The dipole moment μ_z of HOP from energy bounds alone

HOP lies in the yz plane, with z pointing from O to P and H on the +y side. It has O–H = 0.97 Å, O–P = 1.64 Å and ∠HOP = 112°. Ĥ is the Coulomb Hamiltonian of 12 electrons (12 more are frozen) in 9 orbitals: 6a′² 7a′² 8a′² 2a″² 9a′² 10a′² of Hartree–Fock (RHF) in cc-pVDZ, and the 3 virtual combinations closest to the STO-3G space. Its rounded integrals define a finite-basis problem, not the continuum one. Energies are in mEh, with totals counted from E(RHF) = −416.108 Eh. The Fock levels are 6a′ −1384 (76% on O), 7a′ −802 (46% on O), 8a′ −654 (69% on O), 2a″ −551 (90% on O), 9a′ −522 (60% on P), 10a′ −285 (94% on P), 3a″ 107 (90% on P), 11a′ 380 (64% on P) and 12a′ 557 (55% on H). Percentages are uncertified weights of orbitals on atoms and, below, of vectors in excitations i → a of the RHF determinant (only the largest are listed).

ψ is the lowest of 1316 ¹A′ states (in Cs), and A is the dipole moment μ_z, Σqz over all charges q, about the centre of nuclear charge (in D). Operators are projected on these states. Enclose ⟨A⟩ in ψ from the concavity of the lowest energy of Ĥ + λA, using a sharp floor under the second level and these trial states, found anew at each λ in fixed orbitals: configuration interaction truncated by excitation rank. Bounds are rounded outwards. Widths are taken from the printed bounds; other table entries, intermediate steps and diagnostics use unrounded values.

As exceptions, the worked example's bounds on ⟨A⟩, its δ, each λ* and ratios quoted in the text come from the printed numbers. The Ritz bound U is rounded up, and Temple's L down.

Shell by shell, RHF gives −20.562 (frozen electrons) + 2×4.377 (6a′) + 2×2.394 (7a′) + 2×3.186 (8a′) + 2×4.159 (2a″) − 2×1.128 (9a′) − 2×2.878 (10a′) ≈ −0.34. A's spectrum lies between A₋ = −30.3 and A₊ = 30. With ψ as a trial state, the lowest ¹A′ level of Ĥ + λ(A + 0.3) obeys E₀(λ) ≤ E₀(0) + λ(⟨A⟩ + 0.3). So ⟨A⟩ is enclosed by a Ritz bound U ≥ E₀(0) and Temple's L = E − σ²/(β − E) ≤ E₀(±λ), where E and σ are a trial state's mean energy and spread. β is the second level (at λ = 0, 95% 10a′² → 3a″²) rounded down, and is proved by an untimed Cholesky factorization after lifting the lowest state. λ is in mEh per D.

CISDT (396 functions) has U = −70.2. At λ = 20, L = −96.85 − 85.811²/(88 + 96.85) ≈ −136.7, so ⟨A⟩ ≥ −0.3 + (−136.7 + 70.2)/20 ≈ −3.7. At λ = −20, L = −80.23 − 70.134²/(54 + 80.23) ≈ −116.9, so ⟨A⟩ ≤ −0.3 + (−70.2 + 116.9)/20 ≈ 2.1.
λ | E | σ | β | L | ⟨A⟩
−50 | −158.3 | 65.9 | −53 | −199.6 | ≤ 2.3
−20 | −80.2 | 70.1 | 54 | −116.9 | ≤ 2.1
−10 | −70.9 | 72.9 | 75 | −107.4 | ≤ 3.5
−5 | −69.5 | 74.5 | 83 | −105.9 | ≤ 6.9
0 | −70.2 | 76.3 | 89 | −106.9 | –
5 | −73.3 | 78.4 | 93 | −110.3 | ≥ −8.4
10 | −78.7 | 80.6 | 94 | −116.4 | ≥ −5.0
20 | −96.9 | 85.8 | 88 | −136.7 | ≥ −3.7
50 | −214.8 | 104 | −11 | −267.9 | ≥ −4.3

Summed over excited states, the uncertified curvature −E₀″(0) is χ = 2×1.42²/329 (61% 2a″ → 3a″) + 2×1.95²/578 (32% 2a″ 10a′ → 3a″ 11a′) + 2×1.92²/610 (39% 2a″ 10a′ → 3a″ 11a′) + 2×2.65²/662 (33% 9a′ → 12a′) + … ≈ 0.0916. If the uncertainty δ = U − L(0) = 36.7 and χ stayed constant, ±λ would give a width of 2δ/λ + χλ, which is least, 5.2, at λ* = √(73.4/0.0916) ≈ 28. Of the actual 5.8, rounding aside, about 64% comes from the errors of L, 33% from curvature and the rest from the error of U.

For each trial space, trying round λ in a range set by λ*, the excitation gap and A's spread, and with the width in units of 0.355, the distance from RHF's −0.342 to the uncertified true −0.697:
trial | dimension | ms each | δ | λ* | best λ tried | lower | upper | width
RHF | 1 | <0.1 | 1400 | 170 | ±20 | A₋ | A₊ | 170
CISD | 106 | 0.9 | 75 | 40 | ±20 | −5 | 6 | 31
CISDT | 396 | 9 | 37 | 28 | ±20 | −3.7 | 2.1 | 16
CISDTQ | 891 | 67 | 3.0 | 8.1 | ±10 | −1.5 | 0.1 | 4.5
CISDTQ5 | 1216 | 180 | 0.23 | 2.2 | ±2 | −0.91 | −0.48 | 1.2

From CISDT to CISDTQ5, δ shrinks 160-fold and the width 13-fold. The RHF value, −0.342, is first excluded by CISDTQ5, and that proves that correlation in this space lowers ⟨A⟩ by 0.13 to 0.57 D. ⟨A⟩ is negative, as CISDTQ5 is the first to prove. Of the uncertified shift, −0.355, changes of occupation (chiefly 2a″ −0.026, 9a′ −0.029, 3a″ +0.055, 11a′ +0.029 and 12a′ +0.026) supply −0.155. The other −0.200 is off-diagonal, A_pq times the density matrix, with its largest terms from 2a″–3a″ (2×1.95×(−0.0879) ≈ −0.34) and 9a′–11a′ (2×3.01×0.0171 ≈ 0.10).

Varying O–P, with new orbitals, CISDTQ5 gives:
O–P | RHF value | β − U | δ | λ | lower | upper
1.40 Å | −1.68 | 201 | 0.11 | ±2 | −1.95 | −1.70
1.64 Å | −0.34 | 161 | 0.23 | ±2 | −0.91 | −0.48
1.90 Å | 1.04 | 135 | 0.50 | ±2 | −0.01 | 0.76
2.20 Å | 2.3 | 119 | 1.0 | ±5 | 0.4 | 1.9
2.60 Å | 3.27 | 82 | 2.8 | ±5 | −0.2 | 2.3

So ⟨A⟩ rises at each step up to 1.90 Å, and it has opposite signs at 1.64 Å and 2.20 Å.